Delsarte–Yudin bounds for 68 particles on the sphere S¹⁶ with the Riesz repulsion 1/r⁴

N = 68 classical particles lie on the unit sphere in ℝ¹⁷, and r is the chord between two. The energy E sums 1/r⁴ over all 2278 pairs, and E₀ is its minimum.

Bounds are rounded outwards (lower ones down, upper ones up). Gaps come from the printed bounds, and shares of the gap are rounded so that they add up.

With t = x·y = 1 − r²/2, a pair has f(t) = 1/(2 − 2t)². The zonal polynomials of S¹⁶ are P₁ = t, P₂ = (17t² − 1)/16, P₃ = (19t³ − 3t)/16, P₄ = (133t⁴ − 38t² + 1)/96, … By the addition theorem, each structure factor S_k = 1 + (1/34) Σ_pairs P_k(t) is a sum of squares. For h = Σ c_k P_k,
E = 2312 c₀ − 34 h(1) + Σ_pairs (f − h) + 34 Σ_(k≥1) c_k S_k,
so E₀ ≥ 2312 c₀ − 34 h(1) if h ≤ f and c₁, c₂, … ≥ 0.

Where should h touch f? The uniform moments are ⟨t^j⟩ = 0, 1/17, 0, 3/323, … If S₁ to S_m vanished, a particle's 67 partners would have Σ t^j = 68⟨t^j⟩ − 1 = −1, 3, −1, −7/19, … up to j = m. Rule m, the Gauss or Radau quadrature for these sums, puts w partners at each root t of a polynomial. As f's derivatives are nonnegative, its Hermite interpolant there is an h ≤ f. Each has c_k ≥ 0, and proves E₀ ≥ 34 Σ w f. The last column is the rule's own 1 + Σ w P_(m+1)(t), which no real configuration can make negative. All entries are calculated from the unrounded t and w.
m | polynomial | t (w) | f(t) | lower bound | S_(m+1)
1 | 67t + 1 | −0.015 (67) | 0.2427 | 552.8 | −3.2
2 | (t + 1)(33t − 1) | −1 (2.94), 1/33 (64.06) | 0.06250, 0.2659 | 585.3 | −2.3
3 | 25t² + 8t − 1 | −0.416 (14.52), 0.096 (52.48) | 0.1247, 0.3060 | 607.51 | 1.1
At m = 4 the rule needs w = −6.0 at t = −1. Rule 3 has S₅ = 1.4, S₆ = 0.92, S₇ = 0.89, S₈ = 1.0, S₉ = 1.0, and nothing negative up to k = 16, so by duality those degrees add nothing.

For an explicit h of degree 3, round the nodes to −0.4, −0.4, 0.1, 0.1 (doubled where h is tangent). Calculated unrounded and shown to 5 decimals, f's divided differences are
order 0: 0.12755, 0.12755, 0.30864, 0.30864
order 1: 0.18222, 0.36218, 0.68587
order 2: 0.35993, 0.64738
order 3: 0.57489
h = 0.12755 + 0.18222(t + 0.4) + 0.35993(t + 0.4)² + 0.57489(t + 0.4)²(t − 0.1)
= 0.24883 + 0.51615t + 0.76236t² + 0.57489t³
= 0.29367 + 0.60693 P₁ + 0.71751 P₂ + 0.48412 P₃.
Here f − h = (t + 0.4)²(t − 0.1)² f⁽⁴⁾(ξ)/24 ≥ 0, h(1) = 2.10223 and E₀ ≥ 607.4.

The best of 1000 numerical descents has, numerically, 11 kinds of site, with t from −0.604 to 0.219. Its verified energy gives 607.51 ≤ E₀ ≤ 610.36. Random positions average 711.9, so the correlation energy (the amount that the upper bound saves) is 101.5. Relative to the correlation energy, the gap is 57% at degree 1, 25% at 2 and 2.8% at 3.

Of the remaining gap of 2.85, Σ (f − h) supplies 37.2% (all shares are uncertified, and from unrounded values). Here the trial's pairs are assigned to the relaxed optimum's nearest shell in t:
r | partners, relaxed | partners, trial | share of gap
1.345 | 52.5 | 51.12 | 23.7%
1.683 | 14.5 | 15.88 | 13.5%
The S_k supply 62.8%. Forbidding P_k at degree 3 adds the last column to the relative gap. A 0 means zero within the solvers' tolerance.
k | c_k | relaxed S_k | trial S_k | share of gap | loss
1 | 0.604 | 0 | 7.1×10⁻⁷ | under 0.1% | 325%
2 | 0.710 | 0 | 0.0061 | 5.1% | 54%
3 | 0.466 | 0 | 0.10 | 57.7% | 22%

No slack term can exceed the gap, so a ground state has every r ≥ 0.69 (by interval bounds on the last f − h; the trial's least is 1.250) and S₁ ≤ 2.85/(34c₁) ≤ 0.14, or |Σx| ≤ 3.1.